Weighted clusters for the spin-1 bilinear-biquadratic model on the triangular kagome lattice, J = (1, 0.4), b = 0.5

Spins 1 sit on the infinite triangular kagome lattice (a kagome lattice with a small triangle set into each triangle). Its 2D cell has nine sites (A1 to A3, B1 to B6), and B5(0,−1) is B5 shifted by (0,−1) cells. Each cell's 18 bonds form two symmetry classes:
class 1, J₁ = 1: A1–B1, A1–B3, A1–B5(0,−1), A1–B6(0,−1), A2–B1, A2–B2, A2–B4, A2–B5, A3–B2, A3–B3, A3–B4(−1,0), A3–B6(−1,0) (making a connected net)
class 2, J₂ = 0.4: B1–B2, B1–B3, B2–B3, B4–B5, B4–B6, B5–B6 (making triangles)
H = Σ J [Sᵢ·Sⱼ + b (Sᵢ·Sⱼ)²] counts each bond once, with b = 0.5 and ħ = 1. Bound the ground-state energy per site, e.

Bounds are rounded outwards (lower ones down, upper ones up). Unless stated otherwise, gaps and percentages come from the printed numbers.

Let c₁, c₂ be the means of ⟨S·S⟩ over each class and q₁, q₂ those of ⟨(S·S)²⟩ over each class. Then e = (4/3)c₁ + (4/15)c₂ + (2/3)q₁ + (2/15)q₂. One bond has S·S = −2, −1, 1 at total spin 0, 1, 2, with levels 0, −0.5, 1.5 in class 1; 0, −0.2, 0.6 in class 2. Term by term, e ≥ −(4/3) × 0.5 − (2/3) × 0.2 = −0.8000.

Any state bounds e from above. These repeat a unit along the given cell vectors, perhaps with commuting or disjoint gates on top, so that interval arithmetic can evaluate them on the infinite lattice.
optimized unit | repeated by | e ≤
nine unentangled spins | (1,0) (0,1) | 0.3626
one 9-site cluster | (1,0) (0,1) | 0.0807
one 10-site and one 8-site cluster joined by four 3-site gates | (1,0) (1,−2) | 0.0174

For Anderson's cluster bound, spread one cell's total couplings, 12 for c₁, 2.4 for c₂, 6 for q₁ and 1.2 for q₂, over the matching terms in a cluster, to make an operator W. Averaged over its symmetry copies, ⟨W⟩ = 9e in the ground state, so e ≥ λ/9 for its lowest eigenvalue λ. The weights can be tuned, and other terms added with weights that cancel over equivalent places, since neither changes that average. These are six of 43 clusters tried with tuned weights, each the best trade-off of bound and simplicity in its size range, except III, picked as a weaker contrast:
I, A1 with three of its four neighbours: A1, B1, B3, B5(0,−1)
II, A1 with its four neighbours: A1, B1, B3, B5(0,−1), B6(0,−1)
III, a class-2 triangle with its three neighbours: B1, B2, B3, A1, A2, A3
IV, A1 with its four neighbours and two further sites: A1, B1, B3, B5(0,−1), B6(0,−1), B2, B4(0,−1)
V, B1 with its four neighbours and three further sites: B1, B2, B3, A3, A1, A2, B4(−1,0), B6(−1,0)
VI, B1 with its four neighbours and five further sites: B1, B2, B3, A3, A1, A2, B4, B6(0,−1), B5, B5(0,−1)

The table has certified lower bounds on e, with the number of free weights in brackets. The gap is from a row's best bound to the best trial state's energy, relative to 1.0493, that state's depth below the infinite-temperature energy 16/15.
cluster | sites | bonds by class | equal weights | tuned weights | added pair terms | added four-site terms | gap | seconds
I | 4 | 3+1 | −0.4555 | −0.3807 (4) | none free | none free | 38% | <0.1
II | 5 | 4+2 | −0.2503 | none free | none free | none free | 26% | <0.1
III | 6 | 6+3 | −0.3671 | none free | none free | none free | 37% | <0.1
IV | 7 | 4+6 | −0.1413 | −0.1001 (2) | none free | none free | 11% | 0.3
V | 8 | 8+4 | −0.2529 | −0.0935 (10) | −0.0878 (14) | −0.0855 (32) | 9.8% | 2
VI | 10 | 10+5 | −0.2187 | −0.0779 (12) | −0.0767 (26) | not run | 9.0% | 36
On VI, tuned weights close 60% of the gap from −0.2187 and added pair terms 0.51%. The 5 sites of II beat the 6 of III by 0.1168.

Number the sites of VI from 1 to 10. Each row's terms share its weight evenly.
for | terms | equal weight | mean in a ground state of that W | tuned weight
c₁ | 1–5, 1–6 | 2.4 | −0.696 | 3.372
c₁ | 2–4, 3–4 | 2.4 | −0.973 | 0.94
c₁ | 2–6, 3–5 | 2.4 | −0.520 | 3.19
c₁ | 5–8, 6–7 | 2.4 | −0.868 | 2.249
c₁ | 5–10, 6–9 | 2.4 | −0.868 | 2.249
c₂ | 1–2, 1–3 | 0.96 | −0.111 | 1.63
c₂ | 2–3 | 0.48 | −0.846 | 0.648
c₂ | 7–9, 8–10 | 0.96 | −1.000 | 0.122
q₁ | 1–5, 1–6 | 1.2 | 1.464 | 1.656
q₁ | 2–4, 3–4 | 1.2 | 1.079 | 0.245
q₁ | 2–6, 3–5 | 1.2 | 1.432 | 1.602
q₁ | 5–8, 6–7 | 1.2 | 1.157 | 1.249
q₁ | 5–10, 6–9 | 1.2 | 1.157 | 1.248
q₂ | 1–2, 1–3 | 0.48 | 1.319 | 0.935
q₂ | 2–3 | 0.24 | 1.106 | 0.584
q₂ | 7–9, 8–10 | 0.48 | 1.000 | −0.319
Equal weights let c₁ be −0.973 on 2–4 but −0.520 on the equivalent 2–6. Tuning gives these two terms the weights 0.47 and 1.6, and both means become −0.732 in a mixture of the tuned W's lowest states. For total Sᶻ = 0, 1, 2, 3, 4, W's lowest levels are −0.7004, −0.7004, −0.7004, −0.6542, −0.6263, and no other sector goes below the least of them. With these rounded weights, interval Cholesky factorization proves W ≥ −0.7004, so e ≥ −0.0779.

That optimum still tells apart operators that the lattice makes equivalent. Added terms equalize the sets (a), (b) and (c) in turn, each the best of up to four tried, using three of the 14 further free weights.
set | added terms | mean just before its turn | weight
(a) | S·S on 1–9, 1–10 | 0.152 | −0.06
(a) | S·S on 2–7, 3–8 | 0.267 | 0.06
(b) | S·S on 1–7, 1–8 | 0.236 | −0.06
(b) | S·S on 2–9, 3–10 | 0.291 | 0.06
(c) | S·S on 4–5, 4–6 | −0.139 | −0.081
(c) | S·S on 5–6 | −0.104 | 0.081
The 16 earlier weights are now 3.541, 0.987, 3.023, 2.225, 2.224, 1.662, 0.628, 0.11, 1.773, 0.29, 1.397, 1.27, 1.27, 0.976, 0.543, −0.319. With this rounding, W ≥ −0.6922, so e ≥ −0.0770, a gain of 0.0009. With unrounded weights, the three steps bring 63%, 20% and 17% of the gain. The table's −0.0767 comes from a separate certificate, with all 26 free weights tuned to seven decimals.

The best lower bound is the table's entry for VI with added pair terms, whose certificate isn't printed. So −0.0767 ≤ e ≤ 0.0174, which is 0.3452 to 0.4393 below the unentangled state's 0.3626. Diagonalizing 9 sites with periods (1,0) (0,1) gives an uncertified −0.0826, which the lower bound rules out for the infinite lattice.
uncertified mean | optimum of cluster VI | best trial state | difference × coefficient in e
c₁ | −0.7379 | −0.7299 | 0.0107
c₂ | −0.5132 | −0.3920 | 0.0323
q₁ | 1.3165 | 1.3802 | 0.0425
q₂ | 1.2476 | 1.3119 | 0.0086
The last column adds up to 0.0941, which is cluster VI's gap.

Retuning cluster V, without added terms, at other values of b gives these bounds, beside its uncertified means:
b | e ≥ | c₁ | c₂ | q₁ | q₂
−0.1 | −1.7253 | −1.23 | 0.93 | 2.30 | 1.00
0.1 | −1.0696 | −1.23 | 0.91 | 2.21 | 1.01
0.3 | −0.5302 | −0.86 | −0.36 | 1.52 | 1.21
0.7 | 0.3008 | −0.68 | −0.52 | 1.20 | 1.22
0.9 | 0.6768 | −0.64 | −0.50 | 1.15 | 1.18
1.3 | 1.3940 | −0.57 | −0.45 | 1.09 | 1.14
Used as a trial state at another b, the original ground state has energy e + ((4/3)q₁ + (4/15)q₂)(b − 0.5), which can't be below that row's bound. Since e ≤ 0.0174, b = 1.3 gives (4/3)q₁ + (4/15)q₂ ≥ (1.3940 − 0.0174)/0.8 ≥ 1.720 and b = 0.1 gives (4/3)q₁ + (4/15)q₂ ≤ (−1.0696 − 0.0174)/(−0.4) ≤ 2.718.